Squares of differential operators for a quartic dispersion

(a) On the line, with p = −i d/dx, let H = p⁴ + 2px²p + 2x⁴ − (1/2)x². Enclose E₀, the infimum of ⟨H⟩.
(b) As in (a), with H = p⁴ + 3px²p + 2x⁴ − (1/2)x².
(c) As in (a), with H = p⁴ + 4px²p + 2x⁴ − (1/2)x².

Bounds are rounded outwards (lower ones down, upper ones up). Gaps and percentages come from the rounded numbers as printed.

(a) H is real, so take ψ real. Products are reduced by parts: ∫fψψ′ = −½∫f′ψ², ∫fψ′ψ″ = −½∫f′ψ′² and ∫fψψ″ = ∫(½f″ψ² − fψ′²).

The squares
  ‖ψ″ − x²ψ + ψ‖² = ⟨p⁴ + 2px²p − 2p² + x⁴ − 2x² − 1⟩
  ‖x²ψ − (1/4)ψ‖² = ⟨x⁴ − (1/2)x² + 1/16⟩
  2‖ψ′ + xψ‖² = ⟨2p² + 2x² − 2⟩
add up to ⟨H − 47/16⟩, so E₀ ≥ 47/16 > 2.937.

Mixing xψ′ into the squares does better:
  ‖ψ″ + (141/100)x²ψ + (219/100)xψ′ + (107/100)ψ‖² = ⟨p⁴ + (19761/10000)px²p − (433/100)p² + (19881/10000)x⁴ − (62463/10000)x² + 2027/1250⟩
  (119/10000)‖x²ψ + (121/119)xψ′ − (87/119)ψ‖² = ⟨(14641/1190000)px²p + (119/10000)x⁴ − (537/10000)x² + 1131/74375⟩
  (69/5950)‖xψ′ + (11/23)ψ‖² = ⟨(69/5950)px²p − 198/68425⟩
  (433/100)‖ψ′ + (501/433)xψ‖² = ⟨(433/100)p² + (251001/43300)x² − 501/100⟩
  (139/43300)‖xψ‖² = ⟨(139/43300)x²⟩
These add up to ⟨H − 1553/460⟩, so E₀ ≥ 1553/460 > 3.376.

The state e^(−5x²/8) has ⟨p⁴⟩ = 75/64, ⟨px²p⟩ = 3/4, ⟨x⁴⟩ = 12/25 and ⟨x²⟩ = 2/5, so E₀ ≤ 75/64 + 3/2 + 24/25 − 1/5 = 5491/1600 < 3.432.

So 3.376 ≤ E₀ ≤ 3.432, a gap of 2.3% of the height above the least value of H's Weyl symbol (2.43). Numerically (uncertified) E₀ ≈ 3.3983. On the same scale the lower bounds 2.937 and 3.376 miss it by 19% and 0.92%, and the upper by 1.4%.

(b) The squares
  ‖ψ″ − (7/5)x²ψ + (6/5)ψ‖² = ⟨p⁴ + (14/5)px²p − (12/5)p² + (49/25)x⁴ − (84/25)x² − 34/25⟩
  (1/25)‖x²ψ − (1/2)ψ‖² = ⟨(1/25)x⁴ − (1/25)x² + 1/100⟩
  (1/5)‖xψ′‖² = ⟨(1/5)px²p⟩
  (12/5)‖ψ′ + (13/12)xψ‖² = ⟨(12/5)p² + (169/60)x² − 13/5⟩
  (1/12)‖xψ‖² = ⟨(1/12)x²⟩
add up to ⟨H − 79/20⟩, so E₀ ≥ 79/20 = 3.95.

Mixing xψ′ into the squares does better:
  ‖ψ″ + (11/8)x²ψ + (19/8)xψ′ + (19/16)ψ‖² = ⟨p⁴ + (185/64)px²p − (19/4)p² + (121/64)x⁴ − (209/32)x² + 343/256⟩
  (7/64)‖x²ψ + xψ′ − (1/14)ψ‖² = ⟨(7/64)px²p + (7/64)x⁴ − (11/32)x² + 15/1792⟩
  (19/4)‖ψ′ + (22/19)xψ‖² = ⟨(19/4)p² + (121/19)x² − 11/2⟩
  (1/152)‖xψ‖² = ⟨(1/152)x²⟩
These add up to ⟨H − 465/112⟩, so E₀ ≥ 465/112 > 4.1517.

The state e^(−3x²/5) has ⟨p⁴⟩ = 27/25, ⟨px²p⟩ = 3/4, ⟨x⁴⟩ = 25/48 and ⟨x²⟩ = 5/12, so E₀ ≤ 27/25 + 9/4 + 25/24 − 5/24 = 1249/300 < 4.1634.

So 4.1517 ≤ E₀ ≤ 4.1634, a gap of 0.43% of the height above the least value of H's Weyl symbol (2.69). Numerically (uncertified) E₀ ≈ 4.15805. On the same scale the lower bounds 3.9500 and 4.1517 miss it by 7.7% and 0.24%, and the upper by 0.20%.

(c) The squares
  ‖ψ″ − (7/5)x²ψ + (6/5)ψ‖² = ⟨p⁴ + (14/5)px²p − (12/5)p² + (49/25)x⁴ − (84/25)x² − 34/25⟩
  (1/25)‖x²ψ − (1/2)ψ‖² = ⟨(1/25)x⁴ − (1/25)x² + 1/100⟩
  (6/5)‖xψ′‖² = ⟨(6/5)px²p⟩
  (12/5)‖ψ′ + (13/12)xψ‖² = ⟨(12/5)p² + (169/60)x² − 13/5⟩
  (1/12)‖xψ‖² = ⟨(1/12)x²⟩
add up to ⟨H − 79/20⟩, so E₀ ≥ 79/20 = 3.95.

Mixing xψ′ into the squares does better:
  ‖ψ″ + (7/5)x²ψ + (13/5)xψ′ + (13/10)ψ‖² = ⟨p⁴ + (99/25)px²p − (26/5)p² + (49/25)x⁴ − (182/25)x² + 111/100⟩
  (1/25)‖x²ψ + (7/8)xψ′ − (1/2)ψ‖² = ⟨(49/1600)px²p + (1/25)x⁴ − (29/200)x² + 11/400⟩
  (3/320)‖xψ′ − (4/3)ψ‖² = ⟨(3/320)px²p + 7/240⟩
  (26/5)‖ψ′ + (15/13)xψ‖² = ⟨(26/5)p² + (90/13)x² − 6⟩
  (1/520)‖xψ‖² = ⟨(1/520)x²⟩
These add up to ⟨H − 29/6⟩, so E₀ ≥ 29/6 > 4.833.

The state e^(−5x²/8) has ⟨p⁴⟩ = 75/64, ⟨px²p⟩ = 3/4, ⟨x⁴⟩ = 12/25 and ⟨x²⟩ = 2/5, so E₀ ≤ 75/64 + 3 + 24/25 − 1/5 = 7891/1600 < 4.932.

So 4.833 ≤ E₀ ≤ 4.932, a gap of 3.4% of the height above the least value of H's Weyl symbol (2.92). Numerically (uncertified) E₀ ≈ 4.8918. On the same scale the lower bounds 3.950 and 4.833 miss it by 32% and 2.0%, and the upper by 1.4%.